Lattice gas on a chain with the infinite-range repulsion 256(3/4)ʳ, altered at short range

Each site of an infinite chain holds at most one classical particle, and every pair at distance r costs V(r) = 256(3/4)ʳ, except that V(1) = 144. Bound the least energy per site, E₀, over all configurations of density θ = 1/5, 3/10, 3/7 or 4/9.

Bounds, including those on the terms of a sum, are rounded outwards (lower ones down, upper ones up). Gaps come from the printed bounds.

Number the particles along the chain. The distance from one to its k-th successor is an integer with mean k/θ. If a potential U is convex, Jensen's inequality says that it costs least when that distance takes only the two nearest integers. Summing over k gives Hubbard's lower bound.

Here V = 144, 144, 108, 81, 243/4, 729/16, … is not convex, as its second difference is −36 at r = 2. The greatest convex U below V differs from it in U(2) = 123 and U(3) = 102.

Another bound treats distances below R exactly, by a linear program over the frequencies of R-site windows. The positive tail can be dropped, or kept as a convex potential by extending it linearly inwards. For R = 2 the extension is 180 at r = 1, which leaves −36 for the windows. Hubbard's bound on the convex part is then added to theirs.

At θ = 1/5, k = 1 costs at least U(5) = 60.75 per particle. Each further step in k adds 5 to the distances, and all those terms add at least 18.901. The sum, times θ, gives E₀ ≥ 15.930. Particles at ⌊k/θ⌋ repeat 10000 and have just these distances, at all of which U = V, so they are a ground state, and the same series, rounded up, gives E₀ ≤ 15.931.

At θ = 3/10, k = 1 to 3 cost at least (2U(3) + U(4))/3 = 95, (U(6) + 2U(7))/3 ≥ 37.968 and U(10) ≥ 14.416 per particle. Each further 3 in k adds 10 to the distances, and all those terms add at least 9.033. The sum, times θ, gives E₀ ≥ 46.925. The most even pattern, 1001001000 repeated, has E ≤ 48.126. No period of up to 18 sites does better. So Hubbard's bound leaves a gap of 2.5% of that energy. The table gives the lower bounds from windows, with their gaps.

R | tail dropped | tail kept
2 | 0 (100%) | 37.325 (22%)
6 | 24.637 (49%) | 47.000 (2.3%)
8 | 36.600 (24%) | 47.498 (1.3%)
10 | 41.090 (15%) | 47.976 (0.31%)

So 47.976 ≤ E₀ ≤ 48.126.

At θ = 3/7, k = 1 to 3 cost at least (2U(2) + U(3))/3 = 116, (U(4) + 2U(5))/3 = 67.5 and U(7) ≥ 34.17 per particle. Each further 3 in k adds 7 to the distances, and all those terms add at least 35.99. The sum, times θ, gives E₀ ≥ 108.71. The most even pattern, 1010100 repeated, has E ≤ 115.58. Repeating 11001100011000 does better, with E ≤ 110.76. So Hubbard's bound leaves a gap of 1.9%.

R | tail dropped | tail kept
2 | 0 (100%) | 100.14 (9.6%)
6 | 70.39 (36%) | 109.41 (1.2%)
8 | 88.83 (20%) | 110.38 (0.34%)
10 | 98.73 (11%) | 110.38 (0.34%)

So 110.38 ≤ E₀ ≤ 110.76.

At θ = 4/9, k = 1 to 4 cost at least (3U(2) + U(3))/4 = 117.75, (U(4) + U(5))/2 = 70.875, (U(6) + 3U(7))/4 ≥ 37.019 and U(9) ≥ 19.221 per particle. Each further 4 in k adds 9 to the distances, and all those terms add at least 21.278. The sum, times θ, gives E₀ ≥ 118.28. The most even pattern, 101010100 repeated, has E ≤ 125.96. Repeating 110011000 does better, with E ≤ 120.40. So Hubbard's bound leaves a gap of 1.8%.

R | tail dropped | tail kept
2 | 0 (100%) | 109.95 (8.7%)
6 | 78.25 (35%) | 119.37 (0.86%)
8 | 96.31 (20%) | 120.00 (0.33%)
10 | 107.88 (10%) | 120.00 (0.33%)

So 120.00 ≤ E₀ ≤ 120.40.

The linear programs took 0.4 s.